Bounds on the magnetization curve of the mixed-spin (1, 1/2) Heisenberg antiferromagnet on a modulated square lattice, J = (1/4, 1, 2/3)

Spins 1 (A and B sites) and 1/2 (C and D sites) sit on an infinite square lattice with a periodic pattern of couplings. Its 2D cell has six sites (A1, A2, B, C1, C2, D), and B(−1,0) is B shifted by (−1,0) cells. Each cell's twelve bonds form three symmetry classes:
class 1, J₁ = 1/4: A1–B, A1–B(−1,0), A2–B, A2–B(1,0) (making one-dimensional strands)
class 2, J₂ = 1: A1–C1, A1–C1(−1,0), A2–C2, A2–C2(1,0) (making chains)
class 3, J₃ = 2/3: C1–D(0,−1), C1–D(−1,−1), C2–D, C2–D(−1,0) (making one-dimensional strands)
H = Σ J Sᵢ·Sⱼ − h Σ Sᶻᵢ counts each bond once, with ħ = 1. Bound the ground-state energy per site e at every h ≥ 0, and the field h* at which all spins become polarized.

Decimal bounds and ranges are rounded outwards (lower ends down, upper ends up). Gaps and the trial energy's size come from the rounded bounds.

Let c₁, c₂, c₃ be the mean of ⟨S·S⟩ over each class, and m that of ⟨Sᶻ⟩, which by site letter is m = (1/3)m(A) + (1/6)m(B) + (1/3)m(C) + (1/6)m(D). Then e = (1/6)c₁ + (2/3)c₂ + (4/9)c₃ − hm. A piece with total spin T has Tᶻ ≤ T, so any rising line under its levels, plotted against T, is an operator inequality in Tᶻ. Averaged over the piece's symmetry copies, it holds for these means in any state. S₁, S₂, … are a piece's spins as listed, and a sum of spins shares its letter with its quantum number.

The bond A1–B has levels −2, −1, 1 at T = 0, 1, 2, so c₁ ≥ max[−2, m(A) + m(B) − 2, 2m(A) + 2m(B) − 3].
The bond C1–A1 has levels −1, 1/2 at T = 1/2, 3/2, so c₂ ≥ max[−1, (3/2)m(A) + (3/2)m(C) − 7/4].
The bond C1–D(0,−1) has levels −3/4, 1/4 at T = 0, 1, so c₃ ≥ max[−3/4, m(C) + m(D) − 3/4].
(a) On the square {C1, C1(−1,0), D(−1,−1), A1} (opposite corners first), K = S₁+S₂, L = S₃+S₄ and T = K+L give K·L = (1/2)T(T+1) − (1/2)L(L+1) − (1/2)K(K+1). Its lowest level for each T is −5/2, −1, 3/2 at T = 1/2, 3/2, 5/2, and Tᶻ averages to m(A) + 2m(C) + m(D). So
  2c₂ + 2c₃ ≥ max[−5/2, (3/2)m(A) + 3m(C) + (3/2)m(D) − 13/4, (5/2)m(A) + 5m(C) + (5/2)m(D) − 19/4].
(b) On the three-arm star {C1, D(0,−1), A1, A1(1,0)}, K = S₂+S₃+S₄ and T = S₁+K give S₁·K = (1/2)T(T+1) − (1/2)K(K+1) − 3/8. Its lowest level for each T is −3/4, −5/4, −7/4, 5/4 at T = 0, 1, 2, 3, and Tᶻ averages to 2m(A) + m(C) + m(D). So
  2c₂ + c₃ ≥ max[−7/4, 6m(A) + 3m(C) + 3m(D) − 31/4].
(c) On the square {A1, A2(−1,0), B, B(−1,0)} (opposite corners first), K = S₁+S₂, L = S₃+S₄ and T = K+L give K·L = (1/2)T(T+1) − (1/2)L(L+1) − (1/2)K(K+1). Its lowest level for each T is −6, −5, −3, 0, 4 at T = 0, 1, 2, 3, 4, and Tᶻ averages to 2m(A) + 2m(B). So
  4c₁ ≥ max[−6, 2m(A) + 2m(B) − 6, 4m(A) + 4m(B) − 7, 6m(A) + 6m(B) − 9, 8m(A) + 8m(B) − 12].

Minimizing e under these, with c₁ ≤ 1, c₂ ≤ 1/2, c₃ ≤ 1/4, |m(A)| ≤ 1, |m(B)| ≤ 1, |m(C)| ≤ 1/2 and |m(D)| ≤ 1/2, gives a broken line:
h | optimal c₁, c₂, c₃ | optimal m(A), m(B), m(C), m(D) | e ≥
0 to 1/2 | −3/2, −1/2, −3/4 | 1, −1, −1/2, 1/2 | −11/12 − (1/12)h
1/2 to 1 | −5/4, −1/2, −3/4 | 1, −1/2, −1/2, 1/2 | −7/8 − (1/6)h
1 to 3/2 | −3/4, −1, 1/4 | 0, 1, 1/3, 1/2 | −49/72 − (13/36)h
3/2 to 2 | −1/4, −1, 1/4 | 1/3, 1, 1/6, 1/2 | −43/72 − (5/12)h
2 to 3 | 0, −15/16, 1/8 | 1/2, 1, 1/24, 1/2 | −41/72 − (31/72)h
3 to 71/17 | 11/15, −7/20, −3/20 | 13/15, 1, 1/15, 1/2 | −8/45 − (101/180)h
above 71/17 | 1, 1/2, 1/4 | 1, 1, 1/2, 1/2 | 11/18 − (3/4)h
As e is concave in h, and its slope is at least −3/4, only the corners need proof, each by a positive combination of the inequalities. For example:
  h = 0: e = (2/9)(c₂ + c₃) + (2/9)(2c₂ + c₃) + (1/6)c₁ ≥ −5/18 − 7/18 − 1/4 = −11/12
  h = 3/2: e = (1/9)c₂ + (1/12)(4c₂ + 4c₃ − 3m(A) − 6m(C) − 3m(D)) + (1/9)(2c₂ + c₃) + (1/12)(2c₁ − 3m(A) − 3m(B)) ≥ −1/9 − 13/24 − 7/36 − 3/8 = −11/9
  h = 71/17: e = (37/102)(−m(B)) + (5/102)(−m(D)) + (1/6)(c₁ − 2m(A) − 2m(B)) + (13/153)(2c₂ − 3m(A) − 3m(C)) + (5/51)(4c₂ + 4c₃ − 5m(A) − 10m(C) − 5m(D)) + (8/153)(2c₂ + c₃ − 6m(A) − 3m(C) − 3m(D)) ≥ −37/102 − 5/204 − 1/2 − 91/306 − 95/102 − 62/153 = −1543/612

Trial states give upper bounds. In the cone state the spins have azimuth 0° at A1, 0° at A2, 180° at B, 180° at C1, 180° at C2, 0° at D in every cell, and one polar angle θ. So e ≤ −(11/18) sin²θ + (11/18) cos²θ − (3/4)h cos θ, which is least at cos θ = (27/88)h, up to 1.
State 1 has A1, A2 and D down and the rest up: c₁ = −1, c₂ = −1/2, c₃ = −1/4 and m = −1/12, so e ≤ −11/18 + (1/12)h.
State 2 has B, C1 and C2 down and the rest up: c₁ = −1, c₂ = −1/2, c₃ = −1/4 and m = 1/12, so e ≤ −11/18 − (1/12)h.
State 3 has C1 and C2 down and the rest up: c₁ = 1, c₂ = −1/2, c₃ = −1/4 and m = 5/12, so e ≤ −5/18 − (5/12)h.
State 4 has all spins up: c₁ = 1, c₂ = 1/2, c₃ = 1/4 and m = 3/4, so e ≤ 11/18 − (3/4)h.

The pieces are added one at a time below. Gaps are relative to 0.611, the size of the trial energy at h = 0. The last column is what the inequalities allow once e is at most the trial energy, before that is rounded.
h | e ≥ from bonds | with (a) | with (b) | with (c) | e ≤ | gap | m over its saturated value
0 | −1.334 | −1.112 | −1.000 | −0.917 | −0.611 (state 1) | 50% | ≤ 0.55
1 | −1.417 | −1.195 | −1.084 | −1.042 | −0.726 (cone) | 52% | ≤ 0.76
2 | −1.667 | −1.445 | −1.445 | −1.431 | −1.111 (state 3) | 52% | 0.13 to 0.87
3 | −2.084 | −1.862 | −1.862 | −1.862 | −1.646 (cone) | 35% | 0.40 to 1.00
4 | −2.500 | −2.445 | −2.423 | −2.423 | −2.388 (state 4) | 5.7% | 0.70 to 1.00

Above h = 71/17 the lower bound equals the polarized state's energy, so h* ≤ 71/17. The cone is lower than that state up to h = 88/27. Small tilts εu, with u = −3, −3, 1, 7, 7, −4 on A1, A2, B, C1, C2, D, do better. As Σ(uᵢ − uⱼ)² is 64, 400 and 484 by class, they change a cell's energy by ε²/2 times hΣSᵢuᵢ² − ΣJSᵢSⱼ(uᵢ − uⱼ)² = 76h − 890/3, which is negative for h < 445/114. So 3.903 ≤ h* ≤ 4.177.